Moment hierarchy for the spin-1/2 XXZ model on the J₁–J₂ pyrochlore lattice, J = (1, 0.8), Δ = 2

Spins 1/2 with Pauli matrices X, Y, Z sit on the infinite J₁–J₂ pyrochlore lattice. Its 3D cell has four sites (A1 to A4), and A2(0,0,1) is A2 shifted by (0,0,1) cells. Each cell's 36 bonds form two symmetry classes:
class 1, J₁ = 1: A1–A2, A1–A2(0,0,1), A1–A3, A1–A3(1,0,0), A1–A4, A1–A4(0,1,0), A2–A3(1,0,0), A2–A3(0,0,−1), A2–A4(0,1,0), A2–A4(0,0,−1), A3–A4, A3–A4(−1,1,0) (first neighbours, making a connected net)
class 2, J₂ = 0.8: A1–A2(−1,0,0), A1–A2(0,−1,0), A1–A2(1,0,1), A1–A2(0,1,1), A1–A3(0,1,0), A1–A3(0,0,−1), A1–A3(1,−1,0), A1–A3(1,0,1), A1–A4(1,0,0), A1–A4(0,0,−1), A1–A4(−1,1,0), A1–A4(0,1,1), A2–A3, A2–A3(0,1,0), A2–A3(1,0,−1), A2–A3(1,−1,−1), A2–A4, A2–A4(1,0,0), A2–A4(0,1,−1), A2–A4(−1,1,−1), A3–A4(−1,0,0), A3–A4(0,1,0), A3–A4(−1,0,−1), A3–A4(0,1,1) (second neighbours, making a connected net)
H = Σ J (XᵢXⱼ + YᵢYⱼ + Δ ZᵢZⱼ) counts each bond once, with Δ = 2. Bound the ground-state energy per site, e.

Bounds and proved ranges are rounded outwards (lower ends down, upper ends up). Gaps and percentages come from the printed numbers.

Let t₁, t₂ be the means of ⟨XX + YY⟩ over each class and z₁, z₂ those of ⟨ZZ⟩ over each class. Then e = 3t₁ + 4.8 t₂ + 6z₁ + 9.6 z₂. Averaged over spin rotations about z, a bond has ⟨XX⟩ = ⟨YY⟩ = t/2. One bond splits into blocks with ZZ = −1 and 1, with levels −4, 0, 2 in class 1; −3.2, 0, 1.6 in class 2. Term by term, e ≥ −3 × 4 − 6 × 3.2 = −31.2000.

Any state bounds e from above. These repeat a unit along the given cell vectors, perhaps with commuting or disjoint gates on top, so that interval arithmetic can evaluate them on the infinite lattice.
optimized unit | repeated by | e ≤
four unentangled spins | (1,0,0) (0,1,0) (0,0,1) | −5.2 + 10⁻⁶
four spins with 36 commuting gates exp(−iθSᶻSᶻ), one a bond, in local axes | (1,0,0) (0,1,0) (0,0,1) | −5.5935
one 16-site cluster | (1,0,2) (1,0,0) (1,−2,0) | −5.3977
one 16-site cluster joined by four 4-site gates | (1,0,2) (1,0,0) (1,−2,0) | −5.4779

The matrix ⟨P†Q⟩ over any list of operators is positive semidefinite in every state. A ground state averaged over symmetries keeps its energy, so entries can be equated under translations and 48 point operations, and many vanish or coincide by spin symmetries and time reversal. Optimizing over the remaining entries, or moments, is a semidefinite program, whose dual certificate is verified in interval arithmetic. The list is centred on A1, with 1 included, and reach is the sum of an operator's sites' distances from the centre, in bonds. For example, with A1, A2, A2(−1,0,0), A3 as sites 0 to 3, the matrix's real part includes
P \ Q | X₀ | X₁ | X₂ | iZ₀Y₂ | iZ₀Y₃
X₀ | 1 | (1/2)t₁ | (1/2)t₂ | (1/2)t₂ | (1/2)t₁
X₁ | (1/2)t₁ | 1 | ⟨X₁X₂⟩ | 0 | 0
X₂ | (1/2)t₂ | ⟨X₁X₂⟩ | 1 | −z₂ | 0
iZ₀Y₂ | (1/2)t₂ | 0 | −z₂ | 1 | (1/2)t₁
iZ₀Y₃ | (1/2)t₁ | 0 | 0 | (1/2)t₁ | 1

rung | operators added (how many) | moments | e ≥ | relative gap to −5.5935 | uncertified t₁, t₂, z₁, z₂ | seconds
1 | X, Y, Z to reach 1 (57); H's own bond strings to reach 1 (54) | 20 | −7.2557 | 30% | −0.29, −0.41, −0.22, −0.32 | <0.1
2 | X, Y, Z to reach 2 (309); H's own bond strings to reach 2 (198) | 601 | −7.2557 | 30% | −0.29, −0.41, −0.22, −0.32 | 0.9
3 | other Pauli strings on bonds to reach 2 (396) | 1105 | −6.0555 | 8.3% | −0.16, −0.25, −0.19, −0.33 | 2

Starting from rung 3's −6.0555, each group of operators is either dropped or extended by one shell:
operators | e ≥ if dropped | next reach (how many) | moments | e ≥ if extended
X, Y, Z | −7.2558 | not run | – | –
H's own bond strings | −6.0839 | not run | – | –
other Pauli strings on bonds | −7.2557 | not run | – | –

Rung 3 raises the −31.2000 found by hand to −6.0555, with a separate certificate that isn't printed. So −6.0555 ≤ e ≤ −5.5935, which is 0.3935 to 0.8555 below the unentangled state's −5.2. Minimizing and maximizing a mean under rung 3 and e ≤ −5.5935 bounds it too.
symmetry-averaged mean | rung 3, uncertified | best trial state | proved range
t₁ | −0.163 | −0.091 | −0.348 to 0.052
t₂ | −0.253 | −0.085 | −0.448 to −0.016
z₁ | −0.193 | −0.315 | not run
z₂ | −0.333 | −0.315 | −0.334 to −0.193
XX on A1–A1(1,0,0) (2 steps) | 0.152 | not run | −0.205 to 0.569
XX on A1–A1(1,−1,0) (2 steps) | 0.153 | not run | −0.164 to 0.574

At other values of Δ, rung 3 and a state with commuting gates, its repeating unit and angles chosen afresh for each row, give these bounds, beside the rung's uncertified means:
Δ | e ≥ | e ≤ | relative gap | t₁ | t₂ | z₁ | z₂ | XX on A1–A1(1,0,0)
0.5 | −3.6186 | −2.9630 | 22% | −0.26 | −0.51 | −0.07 | −0.12 | 0.31
1 | −4.1621 | −3.1889 | 31% | −0.23 | −0.43 | −0.12 | −0.22 | 0.28
1.5 | −5.0052 | −4.3808 | 14% | −0.18 | −0.32 | −0.15 | −0.31 | 0.19
2.5 | −7.1764 | −6.8328 | 5.0% | −0.15 | −0.20 | −0.23 | −0.33 | 0.12
3 | −8.3519 | −8.0882 | 3.3% | −0.13 | −0.16 | −0.27 | −0.33 | 0.09
4 | −10.8048 | −10.6271 | 1.7% | −0.10 | −0.11 | −0.30 | −0.33 | 0.05